Is there a gap in a qutrit chain with the moves 01 ↔ 20, 11 ↔ 21 and 12 ↔ 22?

Each site of an infinite chain has the states |0⟩, |1⟩, |2⟩, and H = Σhᵢ, where hᵢ acts on 2 consecutive sites as P₁ + P₂ + P₃ + (1/2)P₄, with orthogonal projectors on
P₁: 3|01⟩ + |20⟩
P₂: 2|11⟩ + |21⟩
P₃: 2|12⟩ − 3|22⟩
P₄: |10⟩
Bound Δ, the infimum of the positive spectrum over all finite defects and domain walls between zero-energy states.

All bounds are rounded outwards (lower ones down, upper ones up). The percentage width comes from the printed bounds, as does the percentage after “at least”, which is rounded down.

The moves conserve the count N(1) + N(2). Up to period 3, the repeating pattern on which no term acts is 0.

Upper bounds. H maps a finite defect in such patterns only to other shapes and positions of it, and any positive level among these is at least Δ. A search of hundreds of defects for low levels gave these examples:
- …000 102 000…, …000 2002 000…, …000 1001 000… and …000 20001 000… form a closed class, which stays in place. On it 10H = [[15,3,3,0], [3,2,0,3], [3,0,28,3], [0,3,3,15]]. Here the lowest level is (15 − √205)/10 ≤ 0.06822.
- …000 1 000… and …000 2 000… form a closed class, which stays in place. On it 10H = [[14,3], [3,1]]. Here the lowest level is (15 − √205)/20 ≤ 0.03411.

On 3 sites, h₁+h₂ splits the strings on which it acts into connected classes:
001 020: [[9,3], [3,1]]/10, eigenvalues 0, 1
010 200: [[14,3], [3,1]]/10, characteristic polynomial 20x² − 30x + 1, eigenvalues (15 − √205)/20, (15 + √205)/20
011 021 101 120 201 220: [[221,52,0,0,39,0], [52,26,0,0,0,0], [0,0,182,39,0,0], [0,0,39,53,0,−60], [39,0,0,0,130,39], [0,0,0,−60,39,103]]/130, eigenvalues 0.0223, 0.0961, 0.746, 1.21, …
012 022 202: [[157,−60,39], [−60,90,0], [39,0,13]]/130, characteristic polynomial x(65x² − 130x + 47), eigenvalues 0, (65 − 3√130)/65, (65 + 3√130)/65
100 (and 1 more with this spectrum): 1/2
110 210: [[13,4], [4,7]]/10, eigenvalues 1/2, 3/2
111 121 211 221: [[104,26,26,0], [26,33,0,−30], [26,0,65,26], [0,−30,26,58]]/65, characteristic polynomial 1625x⁴ − 6500x³ + 8125x² − 3250x + 256, eigenvalues 0.103, 0.557, 1.44, 1.90
112 122 212 222: [[72,−30,26,0], [−30,65,0,−30], [26,0,33,−30], [0,−30,−30,90]]/65, characteristic polynomial 10985x⁴ − 43940x³ + 54925x² − 21970x + 2304, eigenvalues 0.163, 0.453, 1.55, 1.84

Lower bounds. Let εₘ be the least nonzero level of m consecutive terms with open ends. Terms more than 1 apart commute, so their products are ≥ 0, and ‖h‖ ≤ 1. Squaring the block and adding its translates, as Knabe did, then gives Δ ≥ (mεₘ − 1)/(m − 1), which no length below makes positive. More flexibly, a semidefinite program makes Σᵢⱼhᵢhⱼ/(m − |i − j|) − γΣhᵢ/m + Y⊗1 − 1⊗Y ≥ 0 on the block, where Y acts on the excited states of m − 1 terms, within each class of strings that they connect. Over all translates Y cancels and only distant products are missing, so H² ≥ γH and Δ ≥ γ.
m | largest matrix | εₘ ≥ | in the class of | unknowns in Y | γ | seconds
2 | 6 | 0.0223 | 011 | 4 | fails (≈ −0.79) | 0.03
3 | 16 | 0.00369 | 0011 | 53 | fails (≈ −0.087) | 0.06
4 | 40 | 0.00369 | 00011 | 354 | 0.00320 | 0.3
5 | 104 | 0.00369 | 000011 | 2482 | 0.0194 | 5
6 | 304 | 0.00369 | 0000011 | – | not run | 0.2

What mattered at m = 4. Each version of that inequality is limited by a worst block state (uncertified), whose products at distance 0, 1, … add up to about the best γ, in units of its energy. With Y = 0 it has ≈0, 1, 50, 49% of its energy on successive terms, whereas Y forces equal shares.
version | % of its energy in the leading parts of h | products by distance | γ
Y = 0 | P₁: 56, P₂: 43, P₃: 1, the rest: <1 | 1.000, −1.210, ≈0, ≈0 | none
no products beyond distance 1 | P₄: 57, P₁: 38, P₃: 5, the rest: <1 | 0.715, −0.934 | none
full | P₄: 67, P₁: 30, P₃: 2, P₂: 1 | 0.6651, −0.8082, 0.1415, 0.0048 | 0.00320

So 0.0194 ≤ Δ ≤ 0.03411, a width of 43% of the upper bound. The level ε₆ ≤ 0.00370, with ≈0, ≈0, ≈0, 11, 77, 12% of its energy on successive terms, lies at least 80% below Δ: the ends put it inside the bulk gap.